Kerr modes with hopping on an open chain of three sites

The a are boson annihilation operators, with no limit on the numbers n = a†a. Enclose the lowest eigenvalue E₀ of
  (a) H = −8a₁†a₁ + 4a₂†a₂ − 8a₃†a₃ + a₁†²a₁² + a₂†²a₂² + a₃†²a₃² − (4a₂†a₁ + 4a₃†a₂ + h.c.)
  (b) H = 4a₁†a₁ − 8a₂†a₂ − 8a₃†a₃ + 3a₁†²a₁² + 3a₂†²a₂² + a₃†²a₃² − (6a₂†a₁ + 6a₃†a₂ + h.c.)
  (c) H = −8a₁†a₁ − 8a₂†a₂ + a₁†²a₁² + 3a₂†²a₂² + 3a₃†²a₃² − (6a₂†a₁ + 2a₃†a₂ + h.c.)
  (d) H = −8a₁†a₁ + a₂†a₂ − 8a₃†a₃ + a₁†²a₁² + a₂†²a₂² + a₃†²a₃² − (2a₂†a₁ + 2a₃†a₂ + h.c.)

(a) With |A|² = A†A, put each term that changes the n's into a square:
  (1/5)|4a₁ − 5a₂|² = (16/5)a₁†a₁ + 5a₂†a₂ − (4a₂†a₁ + h.c.)
  (1/5)|5a₂ − 4a₃|² = 5a₂†a₂ + (16/5)a₃†a₃ − (4a₃†a₂ + h.c.)
Since a†²a² = n(n − 1), what is left is a function of each whole number n:
  n₁(n₁ − 1) − (56/5)n₁ ≥ −186/5, at n₁ = 6
  n₂(n₂ − 1) − 6n₂ ≥ −12, at n₂ = 3
  n₃(n₃ − 1) − (56/5)n₃ ≥ −186/5, at n₃ = 6
The squares are nonnegative, so adding all this gives E₀ ≥ −432/5 = −86.4.

For an upper bound, take coherent states with α = (2.4, 1.8, 2.4), which replace each a and a† by its α. Then ⟨H⟩ = −8·5.76 + 4·3.24 − 8·5.76 + 33.1776 + 10.4976 + 33.1776 − 8·4.32 − 8·4.32 = −71.4672.

Hence −86.4 ≤ E₀ ≤ −71.4672, a gap of 21% of the trial energy's depth below the vacuum (at 0).

(b) Take
  |3a₁ − 2a₂|² = 9a₁†a₁ + 4a₂†a₂ − (6a₂†a₁ + h.c.)
  (1/2)|4a₂ − 3a₃|² = 8a₂†a₂ + (9/2)a₃†a₃ − (6a₃†a₂ + h.c.)
What is left is
  3n₁(n₁ − 1) − 5n₁ ≥ −5, at n₁ = 1
  3n₂(n₂ − 1) − 20n₂ ≥ −44, at n₂ = 4
  n₃(n₃ − 1) − (25/2)n₃ ≥ −91/2, at n₃ = 7
So E₀ ≥ −189/2 = −94.5.

For an upper bound, take coherent states with α = (1, 1.8, 2.4). Then ⟨H⟩ = 4 − 8·3.24 − 8·5.76 + 3 + 3·10.4976 + 33.1776 − 12·1.8 − 12·4.32 = −73.7696.

Hence −94.5 ≤ E₀ ≤ −73.7696, a gap of 28% of the trial energy's depth below the vacuum (at 0).

(c) Take
  |2a₁ − 3a₂|² = 4a₁†a₁ + 9a₂†a₂ − (6a₂†a₁ + h.c.)
  |a₂ − 2a₃|² = a₂†a₂ + 4a₃†a₃ − (2a₃†a₂ + h.c.)
What is left is
  n₁(n₁ − 1) − 12n₁ ≥ −42, at n₁ = 6
  3n₂(n₂ − 1) − 18n₂ ≥ −36, at n₂ = 3
  3n₃(n₃ − 1) − 4n₃ ≥ −4, at n₃ = 1
So E₀ ≥ −82.

For an upper bound, take coherent states with α = (2.4, 1.8, 0.8). Then ⟨H⟩ = −8·5.76 − 8·3.24 + 33.1776 + 3·10.4976 + 3·0.4096 − 12·4.32 − 4·1.44 = −63.7008.

Hence −82 ≤ E₀ ≤ −63.7008, a gap of 29% of the trial energy's depth below the vacuum (at 0).

(d) Take
  (1/6)|3a₁ − 4a₂|² = (3/2)a₁†a₁ + (8/3)a₂†a₂ − (2a₂†a₁ + h.c.)
  (1/6)|4a₂ − 3a₃|² = (8/3)a₂†a₂ + (3/2)a₃†a₃ − (2a₃†a₂ + h.c.)
What is left is
  n₁(n₁ − 1) − (19/2)n₁ ≥ −55/2, at n₁ = 5
  n₂(n₂ − 1) − (13/3)n₂ ≥ −7, at n₂ = 3
  n₃(n₃ − 1) − (19/2)n₃ ≥ −55/2, at n₃ = 5
So E₀ ≥ −62.

For an upper bound, take coherent states with α = (2.2, 1.6, 2.2). Then ⟨H⟩ = −8·4.84 + 2.56 − 8·4.84 + 23.4256 + 6.5536 + 23.4256 − 4·3.52 − 4·3.52 = −49.6352.

Hence −62 ≤ E₀ ≤ −49.6352, a gap of 25% of the trial energy's depth below the vacuum (at 0).